Two-electron density-matrix bounds for acrylonitrile (H₂CCHCN), (8e, 8o)

The model geometry is planar Cs, with these bond lengths in Å: C1–C2 1.33; C2–C3 1.41; C3–N 1.15; C1–H1 1.08; C1–H2 1.08; C2–H3 1.09. Angles: C2–C3–N 180°, C3–C2–C1 123°, H3–C2–C1 122°, H1–C1–C2 122°, H2–C1–C2 122°. Dihedral: C3–C2–C1–H1 0°. H is the Coulomb Hamiltonian of 8 electrons in the 8 natural orbitals of a ¹A′ CASSCF/def2-SVP solution, with 10 inner orbitals (10 a′) kept full. This finite model is defined by its integrals in double precision, and its lower bounds say nothing about the continuum.

Orbitals (Cs labels; main atomic weights):
1 (a′): σ(C1–H1); H1 1s 43%, C1 2p 41%
2 (a″): π(C2–C3, C3–N); C3 2p 44%, N 2p 36%
3 (a′): in-plane π(C3–N); N 2p 53%, C3 2p 46%
4 (a″): π(C1–C2); C1 2p 42%, C2 2p 37%
5 (a″): π*(C1–C2); C1 2p 45%, C2 2p 28%
6 (a′): in-plane π*(C3–N); C3 2p 51%, N 2p 46%
7 (a″): π*(C2–C3, C3–N); C3 2p 42%, N 2p 28%
8 (a′): σ*(C1–H1); H1 1s 54%, C1 2p 25%

The determinant Φ with occupations |22220000⟩ lies at −169.6331 hartree. E is H's lowest singlet eigenvalue, in millihartree (mEh) from there, and −E will be called the correlation energy. How closely does each positivity condition bound E, and what does it forbid?

Energy bounds are rounded outwards (lower ones down, upper ones up). The gaps and percentages that follow come from the printed numbers, and are rounded down where marked ≥.

⟨H⟩ is linear in the one- and two-electron density matrices (the moments), so its minimum under conditions that every state obeys is a lower bound, here certified in interval arithmetic. The minimizing moments are called the optimum. With annihilators a, occupations n = a†a and their total N, ⟨B†B⟩ ≥ 0 for any linear combination B of monomials aa (D), a†a† (Q) or a†a (G). For aaa (T1) or a†aa (T2), the three-electron terms cancel in ⟨B†B + BB†⟩ ≥ 0. The moments are spin-invariant, and obey the sum rules ⟨X(N − 8)⟩ = ⟨XS_z⟩ = 0 for X = 1 or a†a. So the 8 electrons form 10 singlet and 18 triplet pairs, as do the 8 holes. The 580 distinct moments fill blocks of these sizes.
operators | A′ | A″
D, Q, spin 0 | 20 | 16
D, Q, spin 1 | 12 | 16
G, spin 0 | 32 | 32
G, spin 1 | 32 | 32
T1, spin 1/2 | 84 | 84
T1, spin 3/2 | 28 | 28
T2, spin 1/2 | 256 | 256
T2, spin 3/2 | 112 | 112

H couples Φ by V = 100 mEh to a function with occupations |22202000⟩ that lies Δ = 574 above it, so those two alone reach about Δ/2 − √(V² + Δ²/4) = −17. Full CI (900 ¹A′ functions) gives a state Ψ with the leading weights |22220000⟩ 0.890, |22202000⟩ 0.028, |22020200⟩ 0.016, |21211010⟩ 0.012, |21120110⟩ 0.0090, |02220002⟩ 0.0071 and occupations 1.982, 1.945, 1.939, 1.906, 0.100, 0.061, 0.050, 0.018. Ψ proves E ≤ −128.619 and is numerically exact, so a lower bound's gap to that is its own slack. Among cheaper upper bounds, CISD (81 functions) gives −118.7, CISDT (289 functions) gives −119.1 and CISDTQ (611 functions) gives −128.30.

In the ladder, Pauli caps each spin orbital at one electron. An eigenvalue is the least value of a condition's mean square over B with coefficients of norm 1, and the last column has those below −10⁻⁵ of the next two conditions, at each optimum.
conditions | E ≥ | gap | gap over −E | seconds | eigenvalues
D | −4881 | 4752.381 | 3695% | 0.2 | Q −3.0, G −12
D+Pauli | −4032 | 3903.381 | 3035% | 0.2 | Q −1.0, G −6.0
DQ | −1551 | 1422.381 | 1106% | 0.3 | G −3.0, T1 −0.50
DG | −138.73 | 10.111 | 7.9% | 0.4 | Q −0.029, T1 −0.028
DQG | −135.62 | 7.001 | 5.4% | 0.5 | T1 −0.0069, T2 −0.013
DQG+T1 | −131.33 | 2.711 | 2.1% | 1.0 | T2 −0.0053
DQG+T2 | −129.452 | 0.833 | 0.65% | 6.3 | –
DQG+T1+T2 | −129.451 | 0.832 | 0.65% | 7.6 | –

D alone lets orbital 1 [σ(C1–H1)] hold 3.87 electrons, and Pauli closes 18% of the D gap.

The D+Pauli optimum violates Q, for example on orbital 1 [σ(C1–H1)]. For B = a†₁↑a†₁↓, B†B = (1−n₁↑)(1−n₁↓) = 1 − n₁↑ − n₁↓ + n₁↑n₁↓ has the mean 0.008 in Ψ, but −0.938 in that optimum. In all, Q closes 64% of the D+Pauli gap. Imposing this inequality alone gives E ≥ −3408, or 25% of the gain from Q.

The DQ optimum violates G, for example on orbitals 3 [in-plane π(C3–N)], 5 [π*(C1–C2)], 7 [π*(C2–C3, C3–N)] and 8 [σ*(C1–H1)]. Take B₁ = a†₈↓a₅↓ and B₂ = a†₃↑a₇↑.
rounded mean of | Ψ | DQ
B₁†B₁ = n₅↓(1−n₈↓) = n₅↓ − n₅↓n₈↓ | 0.049 | 0.127
B₂†B₂ = (1−n₃↑)n₇↑ = n₇↑ − n₃↑n₇↑ | 0.004 | 0.118
B₁†B₂ = a†₅↓a₈↓a†₃↑a₇↑ = a†₃↑a†₅↓a₈↓a₇↑ | 0.000 | −1.447
In the last column the cross term's size exceeds the Cauchy–Schwarz limit √(0.127×0.118) = 0.122. For B = B₁ + B₂, ⟨B†B⟩ = 0.127 + 0.118 − 2×1.447 = −2.649, against 0.053 in Ψ. In all, G closes 99.5% of the DQ gap. Imposing this 2×2 block alone gains next to nothing. All of G on these 4 orbitals gives E ≥ −1549, or 0.1% of the gain from G.

The DG optimum violates Q, for example on orbitals 1 [σ(C1–H1)], 4 [π(C1–C2)] and 5 [π*(C1–C2)]. Take B₁ = a†₅↑a†₅↓, B₂ = a†₄↑a†₄↓ and B₃ = a†₁↑a†₁↓.
rounded mean of | Ψ | DG
B₁†B₁ = (1−n₅↑)(1−n₅↓) = 1 − n₅↑ − n₅↓ + n₅↑n₅↓ | 0.936 | 0.934
B₂†B₂ = (1−n₄↑)(1−n₄↓) = 1 − n₄↑ − n₄↓ + n₄↑n₄↓ | 0.035 | 0.039
B₃†B₃ = (1−n₁↑)(1−n₁↓) = 1 − n₁↑ − n₁↓ + n₁↑n₁↓ | 0.008 | 0.010
B₁†B₂ = a₅↓a₅↑a†₄↑a†₄↓ = a†₄↑a†₄↓a₅↓a₅↑ | −0.166 | −0.187
B₁†B₃ = a₅↓a₅↑a†₁↑a†₁↓ = a†₁↑a†₁↓a₅↓a₅↑ | −0.012 | −0.060
B₂†B₃ = a₄↓a₄↑a†₁↑a†₁↓ = a†₁↑a†₁↓a₄↓a₄↑ | 0.003 | −0.003
For B = B₁ + 3B₂ + 3B₃, the last column gives ⟨B†B⟩ = 0.934 + 9×0.039 + 9×0.010 − 6×0.187 − 6×0.060 − 18×0.003 = −0.161, against 0.309 in Ψ. In all, Q closes 31% of the DG gap. Imposing this 3×3 block alone gives E ≥ −138.61, or 3.9% of the gain from Q. All of Q on these 3 orbitals gives E ≥ −138.59, or 4.5% of that gain.

The DQG optimum violates T1, for example on orbitals 1 [σ(C1–H1)], 5 [π*(C1–C2)] and 8 [σ*(C1–H1)]. For B = a₈↑a₅↑a₁↓ (braces are anticommutators), {B†, B} = n₁↓n₅↑n₈↑ + (1−n₁↓)(1−n₅↑)(1−n₈↑) = 1 − n₁↓ − n₅↑ − n₈↑ + n₁↓n₅↑ + n₁↓n₈↑ + n₅↑n₈↑ has the rounded mean 0.000 in Ψ, but −0.002 in that optimum. In all, T1 closes 61% of the DQG gap. Imposing this inequality alone gives E ≥ −135.54, or 1.9% of the gain from T1. All of T1 on these 3 orbitals gives E ≥ −135.46, or 3.7% of that gain.

The DQG optimum violates T2, for example on orbitals 1 [σ(C1–H1)], 4 [π(C1–C2)] and 8 [σ*(C1–H1)]. For B = a†₄↓a₈↓a₁↑, {B†, B} = n₁↑(1−n₄↓)n₈↓ + (1−n₁↑)n₄↓(1−n₈↓) = n₄↓ − n₁↑n₄↓ + n₁↑n₈↓ − n₄↓n₈↓ has the mean 0.0004 in Ψ, but −0.0013 in that optimum. In all, T2 closes 88% of the DQG gap. Imposing this inequality alone gives E ≥ −135.58, or 0.6% of the gain from T2. All of T2 on these 3 orbitals gives E ≥ −135.47, or 2.4% of that gain.

T2 closes 69% of the DQG+T1 gap. Its eigenvalue −0.0053 at that optimum belongs to B = 0.58 n₆↑a₃↑ + 0.36 n₆↓a₃↑ − 0.24 n₃↓a₃↑ + 0.22 a†₆↓a₆↑a₃↓ − 0.21 a†₃↓a₆↓a₆↑ + …

The optima's moments, here and above, are uncertified. In this selection, n with no arrow counts both spins, and S is an orbital's spin.
rounded mean of | Ψ | DQG+T1+T2 | DQG+T1 | DQG | DQ
n₁ | 1.982 | 1.981 | 1.981 | 1.979 | 1.000
n₂ | 1.945 | 1.943 | 1.942 | 1.941 | 1.000
n₃ | 1.939 | 1.937 | 1.935 | 1.933 | 1.000
n₄ | 1.906 | 1.905 | 1.904 | 1.897 | 1.000
n₅ | 0.100 | 0.100 | 0.103 | 0.108 | 1.000
n₆ | 0.061 | 0.063 | 0.065 | 0.067 | 1.000
n₇ | 0.050 | 0.051 | 0.052 | 0.055 | 1.000
n₈ | 0.018 | 0.018 | 0.019 | 0.020 | 1.000
a†₅↑a†₅↓a₄↓a₄↑ | −0.166 | −0.166 | −0.167 | −0.182 | 0.000
a†₆↑a†₆↓a₃↓a₃↑ | −0.133 | −0.135 | −0.136 | −0.140 | 0.000
a†₈↑a†₈↓a₁↓a₁↑ | −0.088 | −0.089 | −0.089 | −0.093 | 0.000
S₃·S₆ | −0.015 | −0.015 | −0.017 | −0.016 | 0.000
S₅·S₇ | −0.013 | −0.013 | −0.013 | −0.008 | 0.000

So −129.451 ≤ E ≤ −128.619. CISD provably holds at least 118.7/135.62 ≥ 87.5% of the correlation energy by DQG, and 118.7/129.451 ≥ 91.6% by DQG+T1+T2.